Bounds on the charge dispersion of a superconducting island with Josephson energy −30 cos φ + 3 cos 2φ − 0.6 cos 3φ

A superconducting island has H = 4(n − g)² + V in units of its charging energy e²/2C, with V = −30 cos φ + 3 cos 2φ − 0.6 cos 3φ. The phase φ has period 2π, and n = −i d/dφ counts Cooper pairs, with no cut-off. The offset charge is g. V has a local minimum of −27.6 at φ = 0; a local maximum of 33.6 at φ = π. Bound the charge dispersion, Δ, which is the ground energy at g = ½ minus that at g = 0.

Bounds, including derived ones, are rounded outwards (lower ones down, upper ones up). Percentages and the relative width of Δ's interval come from the printed numbers.

Gauging g away makes ψ periodic at g = 0 and antiperiodic at g = ½. Let E₀ be the lowest periodic level, and E₊ and E₋ the lowest even and odd antiperiodic ones, so that Δ = min(E₊, E₋) − E₀. In z = cos φ, V = −2.4z³ + 6z² − 28.2z − 3. Each of these states has the sign of a known function G, so μₜ = ∫zᵗ Gψ dφ are moments of a positive measure (Handy and Bessis). Write (H − E)Gh = GR, with primes for d/dz. Then ∫GRψ = 0 for h = zᵗ is their recursion, and their Hankel minors are nonnegative.
For E₀, with G = 1 and μ₀ = 1:
  R = (4z² − 4)h″ + 4zh′ + (−2.4z³ + 6z² − 28.2z − 3 − E)h
  −2.4μₜ₊₃ + 6μₜ₊₂ − 28.2μₜ₊₁ + [(4t² − 3) − E]μₜ − 4t(t − 1)μₜ₋₂ = 0
  μ₃ = (−15 − 5E − 141μ₁ + 30μ₂)/12
  μ₄ = (−75 − 25E − 695μ₁ − 10Eμ₁ − 132μ₂)/24
  μ₅ = (85 + 55E + 1576μ₁ − 25Eμ₁ − 905μ₂ − 10Eμ₂)/24
For E₊, with G = cos(φ/2) and μ₀ = 1:
  R = (4z² − 4)h″ + (8z − 4)h′ + (−2.4z³ + 6z² − 28.2z − 2 − E)h
  −2.4μₜ₊₃ + 6μₜ₊₂ − 28.2μₜ₊₁ + [2(2t² + 2t − 1) − E]μₜ − 4tμₜ₋₁ − 4t(t − 1)μₜ₋₂ = 0
  μ₃ = (−10 − 5E − 141μ₁ + 30μ₂)/12
  μ₄ = (−90 − 25E − 645μ₁ − 10Eμ₁ − 132μ₂)/24
  μ₅ = (−70 + 55E + 1621μ₁ − 25Eμ₁ − 815μ₂ − 10Eμ₂)/24
For E₋, with G = sin(φ/2) and μ₀ = 1:
  R = (4z² − 4)h″ + (8z + 4)h′ + (−2.4z³ + 6z² − 28.2z − 2 − E)h
  −2.4μₜ₊₃ + 6μₜ₊₂ − 28.2μₜ₊₁ + [2(2t² + 2t − 1) − E]μₜ + 4tμₜ₋₁ − 4t(t − 1)μₜ₋₂ = 0
  μ₃ = (−10 − 5E − 141μ₁ + 30μ₂)/12
  μ₄ = (−10 − 25E − 645μ₁ − 10Eμ₁ − 132μ₂)/24
  μ₅ = (130 + 55E + 1781μ₁ − 25Eμ₁ − 815μ₂ − 10Eμ₂)/24

An h with R > 0 contradicts this, and so excludes E. For G = 1 and E = −20.6,
  h = −z³ − z² − 1.4z − 0.4
  h′ = −3z² − 2z − 1.4
  h″ = −6z − 2
  R = 2.4z⁶ − 3.6z⁵ + 25.56z⁴ − 32.84z³ + 3.48z² + 5.04z + 0.96
R is positive for −1 < z < 1, with minimum 0.24 at z ≈ 0.858. Here h changes sign at z ≈ −0.340. Kept only where h < 0, so that hR < 0, the test function is a trial state of energy below E, so E₀ < −20.6.
For G = cos(φ/2) and E = −21.3,
  h = z³ + 2z² + 2z + 1.7
  h′ = 3z² + 4z + 2
  h″ = 6z + 4
  R = −2.4z⁶ + 1.2z⁵ − 21z⁴ + 18.82z³ + 28.4z² − 33.34z + 8.81
R is positive for −1 < z < 1, with minimum 0.26 at z ≈ 0.530. As h > 0 too, the local energy E + R/h exceeds E, and E₊ > −21.3 (Barta).
The table has the best bounds found as more moments are used, each with an exactly checked h. Diagonalization guides the search for E.

moments up to | E₀ | E₊ | E₋ | Δ | seconds
z⁴ | [−25.7, −2.9] | [−24.8, −14.8] | [−20.9, 14.0] | ≤ 10.9 | 0.09
z⁶ | [−21.36, −20.70] | [−21.19, −20.87] | [−9.3, −7.5] | ≤ 0.49 | 0.08
z⁸ | [−21.012, −20.995] | [−21.0067, −20.9999] | [−8.216, −8.174] | ≤ 0.0121 | 0.1
z¹⁰ | [−21.00295, −21.00272] | [−21.002813, −21.002736] | [−8.19133, −8.19081] | ≤ 0.000214 | 0.1
z¹² | [−21.0028305, −21.0028278] | [−21.00277018, −21.00276941] | [−8.1910436, −8.1910375] | [0.00005762, 0.00006109] | 0.2
z¹⁶ | [−21.0028291323, −21.0028291318] | [−21.0027697547, −21.0027697540] | [−8.1910402443, −8.1910402439] | [0.0000593771, 0.0000593783] | 0.2

The last interval for Δ has a width of 2.0×10⁻⁵ times its midpoint. At g = ½ the ground state is even about φ = 0 in this gauge, and the first excitation energy lies in [12.8117295097, 12.8117295108].

The same method gives Δ as the capacitance is scaled, with V and the unit of energy kept. The factors 2 and 3 were not tried, as diagonalization gives too small a Δ there. The semiclassical estimate is 2ω exp(−S)/√(eπ), where ω is a well's harmonic quantum and S the action under the barrier at ω/2 above the minimum.

factor | Δ | ω | S | estimate | against the nearer bound
0.5 | [0.00505665, 0.00505722] | 19.35 | 7.747 | 0.00572 | 13% above
1 | [0.0000593771, 0.0000593783] | 13.68 | 11.866 | 6.58×10⁻⁵ | 11% above